The order of the levels of a power plus a logarithm

In the continuum in three dimensions, H = −∇² + V(r) (ħ = 1, mass ½), with V(r) = r² − 4 ln r. A level's label starts with its number of radial nodes plus one. In what order do the lowest levels come, and how short a proof does each step have?

Bounds are rounded outwards (lower ones down, upper ones up), and each staircase's heights away from the curve that it bounds, sometimes with an extra margin. Gaps between levels come from the printed numbers.

At a fixed energy ε, the reduced radial function obeys w″ = Qw, with Q = ℓ(ℓ + 1)/r² + (V − ε). By Sturm's theorem its zeros count the sector's levels below ε, and raising Q can only remove zeros. So a staircase above Q can prove that one level is below ε, and a staircase below Q that the next is above. The table lists consecutive levels from a validated integration, with the running number of states, not counting spin. It then gives the uncertified kinetic energy, the gap to the next level, between the middles of their intervals and relative to the lower one's kinetic energy, a separating ε, and the fewest steps found for the two staircases, with at most 60 each and round radii.

level | E between | states | ⟨T⟩ | gap | ε | steps
1s | 2.1487 and 2.1488 | 1 | 0.880 | 114% | – | none found
1p | 3.153 and 3.154 | 4 | 1.72 | 78% | 3.8 | 10 + 4
1d | 4.487 and 4.488 | 9 | 2.65 | 31% | 4.9 | 14 + 13
2s | 5.298 and 5.299 | 10 | 2.67 | 26% | – | none found
1f | 5.987 and 5.988 | 17 | 3.62 | 15% | 6.2 | 26 + 23
2p | 6.547 and 6.548 | 20 | 3.63 | 29% | 7.1 | 19 + 7
1g | 7.587 and 7.588 | 29 | 4.59 | 9.4% | 7.8 | 26 + 42
2d | 8.020 and 8.021 | 34 | 4.60 | 14% | 8.3 | 38 + 22
3s | 8.648 and 8.649 | 35 | 4.58 | – | – | –

Two of these pairs of staircases are written out below. On a step of height ±k², let a be k times its length. Then y = w′/w becomes k(y + k tanh a)/(k + y tanh a) for +k², and k(y − k tan a)/(k + y tan a) for −k². w starts at zero, and the last step adds a zero if it's entered with y < −k. A wall is an infinitely high step, which starts w at zero or ends the count. Each row gives the radius where a step ends, its height (proved in interval arithmetic), a, the new y and the zeros so far. The proof itself uses unrounded a and y.

For 1d < 4.9, Q = 6/r² − 4.9 + r² − 4 ln r, and a staircase above Q must give at least one zero:
r | height | a | y | zeros
0.54 | wall | – | ∞ | 0
0.84 | 18.44 | 1.288 | 5.001 | 0
1.05 | 5.01 | 0.4700 | 3.022 | 0
1.25 | 1.45 | 0.2408 | 2.076 | 0
1.45 | −0.38 | 0.1233 | 1.411 | 0
1.65 | −1.42 | 0.2383 | 0.8708 | 0
2.2 | −1.97 | 0.7720 | −0.3089 | 0
2.4 | −1.6 | 0.2530 | −0.6788 | 0
2.6 | −1.07 | 0.2069 | −1.039 | 0
2.8 | −0.41 | 0.1281 | −1.418 | 0
3.1 | 0.81 | 0.2700 | −2.019 | 0
3.5 | 2.83 | 0.6729 | −3.488 | 0
4.5 | 9.64 | 3.105 | 3.327 | 1
∞ | wall | – | – | 1

For 2s > 4.9, Q = −4.9 + r² − 4 ln r, and a staircase below Q must give at most one zero:
r | height | a | y | zeros
0.47 | −1.66 | 0.6056 | 1.861 | 0
0.69 | −2.94 | 0.3772 | 0.8263 | 0
0.94 | −3.77 | 0.4854 | −0.1616 | 0
2.05 | −4.29 | 2.299 | 1.987 | 1
2.25 | −3.57 | 0.3779 | 0.8727 | 1
2.45 | −3.09 | 0.3516 | 0.1928 | 1
2.6 | −2.49 | 0.2367 | −0.1825 | 1
2.75 | −1.97 | 0.2105 | −0.4962 | 1
2.9 | −1.39 | 0.1768 | −0.7644 | 1
3.1 | −0.75 | 0.1732 | −1.083 | 1
3.3 | 0.18 | 0.08485 | −1.336 | 1
3.6 | 1.21 | 0.3300 | −1.608 | 1
∞ | 2.93 | – | k ≈ 1.712 | 1

For 2p < 7.1, Q = 2/r² − 7.1 + r² − 4 ln r, and a staircase above Q must give at least two zeros:
r | height | a | y | zeros
0.225 | wall | – | ∞ | 0
0.41 | 38.43 | 1.147 | 7.590 | 0
0.57 | 8.54 | 0.4676 | 4.156 | 0
0.72 | 1.63 | 0.1915 | 2.721 | 0
0.86 | −1.4 | 0.1657 | 1.823 | 0
1 | −3.05 | 0.2445 | 1.100 | 0
1.15 | −4.09 | 0.3034 | 0.3994 | 0
1.35 | −4.82 | 0.4391 | −0.5820 | 0
1.95 | −5.38 | 1.392 | 34.71 | 1
2.45 | −4.34 | 1.042 | 1.056 | 1
2.65 | −3.69 | 0.3842 | 0.2287 | 1
2.8 | −3.12 | 0.2650 | −0.2420 | 1
2.95 | −2.49 | 0.2367 | −0.6466 | 1
3.1 | −1.8 | 0.2012 | −1.021 | 1
3.3 | −0.8 | 0.1789 | −1.490 | 1
3.5 | 0.31 | 0.1114 | −2.031 | 1
3.9 | 2.8 | 0.6693 | −3.621 | 1
4.8 | 9.76 | 2.812 | 3.446 | 2
∞ | wall | – | – | 2

For 1g > 7.1, Q = 20/r² − 7.1 + r² − 4 ln r, and a staircase below Q must give no zeros:
r | height | a | y | zeros
1.35 | 4.49 | 2.861 | 2.133 | 0
1.65 | 0.96 | 0.2939 | 1.488 | 0
1.9 | −0.52 | 0.1803 | 0.9856 | 0
2.85 | −1.38 | 1.116 | −0.5217 | 0
3.2 | −0.71 | 0.2949 | −0.9578 | 0
3.7 | 0.44 | 0.3317 | −1.386 | 0
∞ | 2.81 | – | k ≈ 1.676 | 0